Extended Bose–Hubbard model on the square lattice at filling 1

Each site of the infinite square lattice holds any number of bosons, n = b†b. A site has 4 neighbours.
H = −Σ_⟨ij⟩ K_ij + 4 Σ_⟨ij⟩ n_i n_j + Σ u_i, with K_ij = b_i†b_j + h.c. and u = 10n(n − 1).
Bound e, the lowest energy per site at mean density ⟨n⟩ = 1.

Bounds and percentage ranges are rounded outwards (lower ends down, upper ends up). Gaps and other percentages come from the printed numbers.

Anderson's bound writes H as a sum of overlapping cluster Hamiltonians h, each at least its lowest level. A chemical potential handles the density: replacing u by v = u − 14n shifts e by −14. Each h conserves N = Σ n, so small N can be diagonalized (levels at or near the minimum are rounded down, to certified floors). For the tail of large N, h is bounded by a sum of one-site floors, since ±K_ij ≤ n_i + n_j, and n_i n_j ≥ 0.
A bond has h = −K₁₂ + 4n₁n₂ + ¼(v₁ + v₂). On |1, 1⟩, |2, 0⟩ (symmetrized) it is [−3, −2; −2, −2]. For N = 0…4 the lowest levels are 0, −4.5, −4.5616, −0.146, 8.753. For whole n the floor is 2.5n² − 7n ≥ 5n − 14 on each end, so h ≥ 5N − 28, which is at least −3 from N = 5 on. So e ≥ 14 + 2 × (−4.5616) ≥ 4.876.

For the star of bonds around a site, let h be 0.74u − 14.38n at the centre, plus the mean of 0.26u − 9.74n − 2K + 8n n_centre over its 4 neighbours. For N = 0…8 the lowest levels are 0, −14.463, −15.98, −16.424, −16.759, −16.9951, −16.795, −16.477, −16.194, and none is below −15.871 from there to N = 24. For whole n the floor is 7.4n² − 23.78n ≥ 3n − 23.96 on the centre and 0.65n² − 3.585n ≥ 3n − 16.675 on each of 4 tips, so h ≥ 3N − 90.66, which is at least −15.66 from N = 25 on. The stars add up to H with u replaced by u − 24.12n, so e ≥ 24.12 − 16.9951 ≥ 7.124.

Trial states bound e from above. The best Gutzwiller product of one-site states that was found has probabilities P(0), P(1), … ≈ 0.041, 0.919, 0.040, <0.001, … with |⟨b⟩| = 0.47. From its unrounded amplitudes, on-site energy 0.8145, neighbours' interaction 8 and hopping −0.8817 give e ≤ 7.933. Products of clusters of 2 sites, holding 1/4 of the bonds, give 7.831. Those of 4 sites, holding 1/2 of the bonds, give 7.719. A pair gas starts from n = 1 everywhere, with energy 8. Exciting a bond to (|2, 0⟩ + |0, 2⟩)/√2 costs Δ = 16, with matrix element τ = 2. Let ψ be the square root of a distribution that excites disjoint bonds with weight y² each, y = 0.11. As ψ ≥ 0 and no off-diagonal element of H is positive, other hops can be dropped, and a bond that is excited with probability w adds at most w(Δ − 2τ/y). The monomer–dimer recursion gives w ≥ 0.01116. With 2 bonds per site that adds at most −0.454, so e ≤ 7.546.

In the table, a cluster's bonds first have equal weights within a class, each with its share of its ends. Then each u, n, K_ij and n_i n_j gets its own weight. The chemical potential is optimized for every entry. Sectors up to the listed N are certified one by one, on symmetric states, which hold the lowest level by Perron–Frobenius. A double star is a bond and every bond that touches it. An asterisk means that the tail's floor is reached, so a higher N could do better. Gaps from the reweighted bounds to 7.546 are relative to T = 0.812, the size of the retained hopping energy in the pair gas.
clusters | sites | N ≤ | states in the largest sector | e ≥ (equal) | e ≥ (reweighted) | gap | seconds
bonds | 2 | 24 | 13 | 4.876 | 4.876 | 329% | 0.05
4-rings | 4 | 10 | 47 | 6.586 | 6.586 | 118% | 0.04
stars | 5 | 26 | 1683 | 6.979 | 7.125 | 52% | 1
two 4-rings on one bond | 6 | 31 | 94656 | 6.893 | 7.051 | 61% | 120
double stars | 8 | 24 | 71785 | 6.941* | 7.106* | 54% | 55

Once averaged over the lattice's symmetries, a state has the same ⟨n⟩, ⟨u⟩ and ⟨K⟩ throughout each class, and reweighting exploits that. The optimum of the equally weighted stars has these uncertified averages:
part | averages | its best share of the class's u or K
α: 1 site of degree 4 | ⟨n⟩ = 1.00, ⟨u⟩ = 2.05 | 0.74
β: 4 sites of degree 1 | ⟨n⟩ = 1.00, ⟨u⟩ = 0.95 | 0.26
4 bonds α–β | ⟨K⟩ = 1.05 | 1.00
After reweighting, ⟨u⟩ = 1.47 on sites and ⟨K⟩ = 1.03 on bonds. Leaving the weights of n or of u unoptimized gives 7.048 or 6.979. With all weights free, also making equivalent sites agree on every P(n) up to n = 4 adds nothing visible. At the reweighted optimum (7.125) the 5-site cluster has N = 5. Thus 7.125 ≤ e ≤ 7.546, and the Gutzwiller bound is too high by 47% to 100% of T.

With the hopping scaled by s, using reweighted stars:
s | e ≥ | Gutzwiller e ≤ | its largest |⟨b⟩|
1/4 | 7.961 (limited by the tail) | 8.000 | 0
1/2 | 7.829 (limited by the tail) | 8.000 | 0
3/4 | 7.559 | 8.000 | 0
5/4 | 6.543 | 7.587 | 0.67
3/2 | 5.855 | 7.066 | 0.76
2 | 4.285 | 5.746 | 0.85
As e is concave in s, the true hopping energy at s = 1 is at least (4.285 − 7.546)/1 = −3.261 and at most (7.546 − 7.829)/0.5 = −0.566.